The magnetization curve of the spin-½ Heisenberg dimer–plaquette chain

Each cell n ∈ ℤ has spins aₙ, bₙ, cₙ and dₙ of length ½ (ħ = 1), and

H = H₀ − h Sᶻ_total, with H₀ = Σₙ [aₙ·bₙ + aₙ·cₙ + bₙ·dₙ + cₙ·dₙ + 0.5 bₙ·cₙ + 0.25 dₙ·aₙ₊₁].

Bound M, the ground state's Sᶻ per cell, for h ≥ 0.

Bounds on energies, M and h are rounded outwards (lower ones down, upper ones up). Widths come from the printed bounds.

Let e(h) be the ground-state energy per cell. At h = 1.8, the translates of

K = 0.3 a₁·b₁ + 0.7 a₂·b₂ + a₁·c₁ + b₁·d₁ + c₁·d₁ + 0.5 b₁·c₁ + 0.25 d₁·a₂ − 1.1 aᶻ₁ − 0.7 aᶻ₂ − 1.1 bᶻ₁ − 0.7 bᶻ₂ − 1.8 cᶻ₁ − 1.8 dᶻ₁

add up to H. The lowest sectors of K begin at −2.262 for total Sᶻ = 0 (20 states), −2.686 for 1 (15), −2.664 for 2 (6) and −2.4125 for 3 (1). So e(1.8) ≥ −2.686.

Below, L ≤ e comes in the same way from clusters of up to ten spins, with the best added operator that cancels between translates. These are separate certificates, which are not printed, and L(1.8) = −2.6654 improves on the bound from K. A matrix-product state with ⟨H₀⟩ ≤ ε and magnetization m (both rounded safely) gives e ≤ U = ε − hm, rounded up. Reversing all spins shows that M ≥ 0 for h > 0. A ground state at h is a trial state at h′, so (h′ − h)M ≤ U(h) − L(h′), and the best h′ on each side gives the last column. A cluster certificate proves M = 2 for h > 2.133.

h | ε | m | U | L | proved M
0 | −1.87989 | 0 | −1.87989 | −1.87997 | within ±0.00013
0.2 | −1.87989 | 0 | −1.87989 | −1.87997 | 0 to 0.00017
0.4 | −1.87989 | 0 | −1.87989 | −1.87997 | 0 to 0.00025
0.6 | −1.87989 | 0 | −1.87989 | −1.87997 | 0 to 0.00050
0.8 | −1.87989 | 0 | −1.87989 | −1.87999 | 0 to 0.19
1 | −1.4309 | 0.4767 | −1.9076 | −1.9161 | 0.13 to 0.79
1.2 | −0.86509 | 1 | −2.06509 | −2.06552 | 0.74 to 1.01
1.4 | −0.86509 | 1 | −2.26509 | −2.26547 | 0.9978 to 1.0008
1.6 | −0.86509 | 1 | −2.46509 | −2.46545 | 0.9989 to 1.0016
1.8 | −0.86509 | 1 | −2.66509 | −2.6654 | 0.999 to 1.063
2 | −0.2918 | 1.2903 | −2.8724 | −2.8775 | 1.03 to 1.71
2.2 | 1.1875 | 2 | −3.2125 | −3.2125 | 2

The trial energy −1.87989 exceeds L(0.8) by at most 0.0001, so M ≤ 0.0001/(0.8 − h) below 0.8. For 0 < h ≤ 0.6, this keeps M within 0 to 0.00050. The trial state at h = 0 has, averaged over n, ⟨aₙ·bₙ⟩ = −0.499, ⟨aₙ·cₙ⟩ = −0.499, ⟨bₙ·dₙ⟩ = −0.499, ⟨cₙ·dₙ⟩ = −0.499, ⟨bₙ·cₙ⟩ = 0.250 and ⟨dₙ·aₙ₊₁⟩ = −0.040.

The trial energy −0.86509 − h exceeds L(1.2) by at most 0.00043 and L(1.8) by at most 0.00031, so 1 − 0.00043/(h − 1.2) ≤ M ≤ 1 + 0.00031/(1.8 − h) in between. For 1.35 ≤ h ≤ 1.65, this keeps M within 0.9971 to 1.0021, where 1 is 1/2 of saturation. The trial state at h = 1.2 has, averaged over n, ⟨aᶻₙ⟩ = 0.240, ⟨bᶻₙ⟩ = 0.260, ⟨cᶻₙ⟩ = 0.260, ⟨dᶻₙ⟩ = 0.240, ⟨aₙ·bₙ⟩ = −0.248, ⟨aₙ·cₙ⟩ = −0.248, ⟨bₙ·dₙ⟩ = −0.248, ⟨cₙ·dₙ⟩ = −0.248, ⟨bₙ·cₙ⟩ = 0.250 and ⟨dₙ·aₙ₊₁⟩ = 0.014.

At h = 1.6, the rows 1.2 and 1.8 give (−2.06552 + 2.46509)/0.4 ≤ M ≤ (−2.46509 + 2.6654)/0.2. That interval depends on the cluster (a run of sites in the order a₁, b₁, c₁, d₁, a₂, …) as follows. The row a₁…b₂ beats the −2.686 of K on the same cluster, because K has only simple weights and no other added operator.

best of up to three clusters of each length, by the sum of both L | L(1.2) | L(1.8) | M(1.6) | width, as a part of saturation | time
a₁…a₂ | −2.08 | −2.682 | 0.96 to 1.09 | 6.5% | 0.06 s
a₁…b₂ | −2.08 | −2.6722 | 0.962 to 1.036 | 3.7% | 0.09 s
c₁…a₃ | −2.0728 | −2.6706 | 0.980 to 1.028 | 2.4% | 0.2 s
b₁…a₃ | −2.0686 | −2.6687 | 0.991 to 1.019 | 1.4% | 0.4 s
a₁…a₃ | −2.0662 | −2.66555 | 0.9972 to 1.0023 | 0.26% | 1 s
first table (up to 10 spins) | −2.06552 | −2.6654 | 0.9989 to 1.0016 | 0.14% | 7 s

The rounded table can't prove an exactly flat plateau, but it limits how wide one can be. A state of magnetization M has ⟨H₀⟩ ≥ L + hM for every row of the first table. To be a ground state it must lie at or below every trial energy, which is possible only between the fields listed here for chosen values of M.

M | ⟨H₀⟩ ≥ | lowest h | highest h
0 | −1.87997 | 0 | (−1.4309 + 1.87997)/0.4767 ≤ 0.95
1 | −0.8654 | (−0.8654 + 1.4309)/(1 − 0.4767) ≥ 1.08 | (−0.2918 + 0.8654)/(1.2903 − 1) ≤ 1.98